80 bosons in a tilted double well with repulsion: bounds from sums of squares

80 bosons share two modes, with hopping 0.15, energy offset 8 and on-site interaction U = 1. S_z is half the population difference, and a constant is dropped. On the 81 states of S = 40, with [S_x, S_y] = iS_z,
H = S_z² − 0.3 S_x + 8 S_z.
Bound the lowest eigenvalue E.

Bounds are rounded outwards (lower ones down, upper ones up). Gaps and percentages come from the printed numbers, unless stated otherwise.

A coherent state along the unit vector n has ⟨S_x²⟩ = 1580 n_x² + 20, so ⟨H⟩ = 1580 n_z² − 12 n_x + 320 n_z + 20. At n = (√0.99, 0, −0.1), E ≤ −8.1. At the unrounded minimum the curvatures of ⟨H⟩/S are 0.3015 and 78.50, so harmonic fluctuations would lower its −8.14 by (√78.50 − √0.3015)²/4, to −25.41 (uncertified). With m the projection on the unrounded best n, the states m = 39 and 38 lie 39.4 and 77.8 above m = 40, and |⟨40|H|38⟩| ≈ 27.8. Mixing m ≥ 38 gives E ≤ −17.06, m ≥ 36 gives E ≤ −20.39, m ≥ 32 gives E ≤ −23.14 and m ≥ 24 gives E ≤ −24.86.

Berezin–Lieb. H is an integral over coherent-state projectors, which resolve the identity, of a function found by S_x → 41 n_x and S_x² → 41·41.5 n_x² − 20.5. So E is at least that function's minimum on the sphere. The function is 1701.5 n_z² − 12.3 n_x + 328 n_z − 20.5. Adding 6.806 (n² − 1) and completing squares, E ≥ −20.5 − 6.806 − 6.15²/6.806 − 164²/1708.306 ≥ −48.7.

Real squares. Adding 0.004 times the Casimir S_x² + S_y² + S_z² = 1640 gives H + 6.56 = 0.004 S_x² + 0.004 S_y² + 1.004 S_z² − 0.3 S_x + 8 S_z. Completing each square, E ≥ −6.56 − 0.15²/0.004 − 4²/1.004 ≥ −28.2. Equality would need the sharp values S_x = 37.5, S_y = 0 and S_z ≈ −3.98, against ΔS_y ΔS_z ≥ |⟨S_x⟩|/2 = 18.75.

Complex squares are positive too, and bring in the commutators:
A = 0.00333 S_x − 0.1211, A†A = 0.0000110889 S_x² − 0.000806526 S_x + 0.01466521,
B = 1.00333 S_z − 0.0578 iS_y + 4, B†B = 0.00334084 S_y² + 1.0066710889 S_z² − 0.057992474 S_x + 8.02664 S_z + 16.
With 0.00333 times the Casimir,
H + 5.4612 = 0.00333 S_x² + 0.00333 S_y² + 1.00333 S_z² − 0.3 S_x + 8 S_z = A†A/0.00333 + B†B/1.00333 + r S_y² − 0.1211²/0.00333 − 4²/1.00333,
where r = 0.00333 − 0.0578²/1.00333 ≈ 2.5×10⁻⁷ > 0. So E ≥ −5.4612 − 0.1211²/0.00333 − 4²/1.00333 ≥ −25.82.

Diagonalization gives E ≤ −25.6923, which is about 17.6 below the best coherent state's −8.14. Gaps are shares of that 17.6. The ground state's unrounded moments give ⟨A†A/0.00333⟩ ≈ 0.10, ⟨B†B/1.00333⟩ ≈ 0.017 and ⟨r S_y²⟩ ≈ 7.0×10⁻⁵. The harmonic estimate is too high by 1.6%. The best sums of squares of polynomials of degree d in the spin give these bounds, beside the (uncertified) moments of their dual solutions. Each row has its own certificate, which isn't printed, so d = 1 can beat the rounded squares above.
d | operators | E ≥ | gap | ⟨S_x²⟩ | ⟨S_y²⟩ | ⟨S_z²⟩ | ⟨S_x⟩ | ⟨S_z⟩ | time
1 | 4 | −25.8119 | 0.68% | 1309.65 | 313.41 | 16.94 | 36.19 | −3.99 | 40 ms
2 | 9 | −25.6942 | 0.011% | 1339.47 | 283.48 | 17.05 | 36.17 | −3.99 | 60 ms
3 | 16 | −25.6924 | 0.00057% | 1340.00 | 282.94 | 17.06 | 36.18 | −3.99 | 0.2 s
exact | – | −25.6924 | – | 1340.01 | 282.94 | 17.06 | 36.18 | −3.99 | –

For other spins, with the linear terms multiplied by S/40, the energy, that scale and each method's gap are below. The row S = 40 uses the figures above, and the others unrounded ones.
S | E ≤ | scale | Berezin–Lieb | real squares | d = 1 | d = 2
10 | −1.2 | 4.45 | 135% | 12% | 1.7% | 0.12%
20 | −5.8 | 8.80 | 133% | 13% | 1.3% | 0.078%
40 | −25.6 | 17.6 | 131% | 14% | 0.68% | 0.011%
80 | −107.2 | 35.1 | 130% | 14% | 0.35% | ≤0.01%